Diffusion coefficient of an exclusion process with longer or concerted jumps

Each site of an infinite chain is empty (0) or holds a particle (1). Strings of adjacent sites change at these rates:
0100 ⇌ 0010: 1 both ways
0101 ⇌ 0011: 1 both ways
1100 ⇌ 1010: 1 both ways
1101 ⇌ 1011: 2 both ways
1010 ⇌ 0101: 2 both ways
In equilibrium the sites are independent, and 0, 1 have probabilities 1/4, 3/4. Particles are conserved, so there is no gap: if nothing else is conserved, hydrodynamics predicts that a wave of small wave number k relaxes at the rate Dk². Bound the Green–Kubo coefficient D.

Bounds are rounded outwards (lower ones down, upper ones up). Percentages come from the printed bounds, and the one after “at least” is rounded down.

The density is 3/4, and the particle number's variance per site is χ = 3/16. By the Varadhan–Spohn formula, Dχ is the infimum of ΣPc(d + δG)². The sum is over the forward moves, of probability P, rate c and particle displacement d, and δG is the change in any weighted count G of local patterns. G = 0 gives Dχ ≤ (3/256) + (9/256) + (9/256) + (27/256)(2) + (9/256)(2)(4) = 147/256, so D ≤ 49/16.

Upper bounds. Let N count a pattern, with * for any site. Scaling one count optimally removes b²/A, where b = ΣPc·d·δG and A = ΣPc·δG². For G = N(1*11) − N(11*1), the flux Pc, in units of 1/65536, splits by (d, δG) as (1, −1): 1890, (1, 0): 14853, (1, 1): 2160, (1, 2): 297, (2, 0): 3042, (2, 1): 1404, (2, 2): 162. The distinct gains from a pattern of up to 4 sites that contains no 0, alone or less its mirror image:
G | b | A | D ≤
N(1*11) | 135/4096 | 1107/8192 | 3.020
N(1*11) − N(11*1) | 135/2048 | 0.1112 | 2.855

Lower bounds. Take other reversible rates a, of either sign, on the same moves, such that forward minus backward rates in a window equal h(window less its last site) − h(window less its first). Then ΣPa·δG = 0 for every G, and Cauchy–Schwarz gives Dχ ≥ (ΣPad)²/Σ(Pa²/c).
With each rule padded to 4 sites, take a = −2 for 0100→0010, 3 for 0101→0011, 3 for 1100→1010, 3 for 1101→1011, 5 for 1010→0101. Then h = −2[*1*] + 5[*11] + 5[11*] − 5[111], where brackets test a pattern. So Dχ ≥ (219/256)²/(51/32), and D ≥ 2.448.
With each rule padded to 6 sites, take a = 5 for 001000→000100, 1 for 001001→000101, 1 for 101000→100100, −3 for 101001→100101, 8 for 001010→000110, 10 for 001011→000111, 4 for 101010→100110, 6 for 101011→100111, 8 for 011000→010100, 4 for 011001→010101, 10 for 111000→110100, 6 for 111001→110101, 5 for 011010→010110, 7 for 011011→010111, 7 for 111010→110110, 9 for 111011→110111, 7 for 010100→001010, 12 for 010101→001011, 12 for 110100→101010, 17 for 110101→101011. Then h = 5[**1**] − 4[**1*1] + 3[**11*] + 6[**111] + 4[*1**1] − [*1*11] + 3[*11**] − [*111*] − 5[*1111] + 4[1**1*] − 4[1*1**] − 5[1*1*1] + 5[1*111] − [11*1*] − 5[11*11] + 6[111**] + 5[111*1] − 5[1111*]. So Dχ ≥ (591/256)²/(43545/4096), and D ≥ 2.673.

Optimizing over all patterns, or all such rates, within a window:
sites | independent choices of a | D ≥ | D ≤ | seconds
2 | – | – | 3.063 | 0.01
3 | – | – | 3.063 | <0.01
4 | 3 | 2.451 | 2.855 | 0.01
5 | – | – | 2.830 | 0.02
6 | 6 | 2.674 | 2.824 | 0.08
7 | – | – | 2.823 | 0.4
8 | 16 | 2.779 | 2.8216 | 1
10 | 54 | 2.8116 | – | 1

So 2.8116 ≤ D ≤ 2.8216, a width of 0.35% of the upper bound. The uncorrelated estimate G = 0 is too high by at least 8.5%. With the same rates at other densities (a on 8 sites, G on 7):
density | bound from G = 0 | D ≥ | D ≤
1/4 | 2.563 | 2.315 | 2.345
1/2 | 3.250 | 2.759 | 2.839
9/10 | 2.530 | 2.466 | 2.475
27/28 | 2.206 | 2.196 | 2.198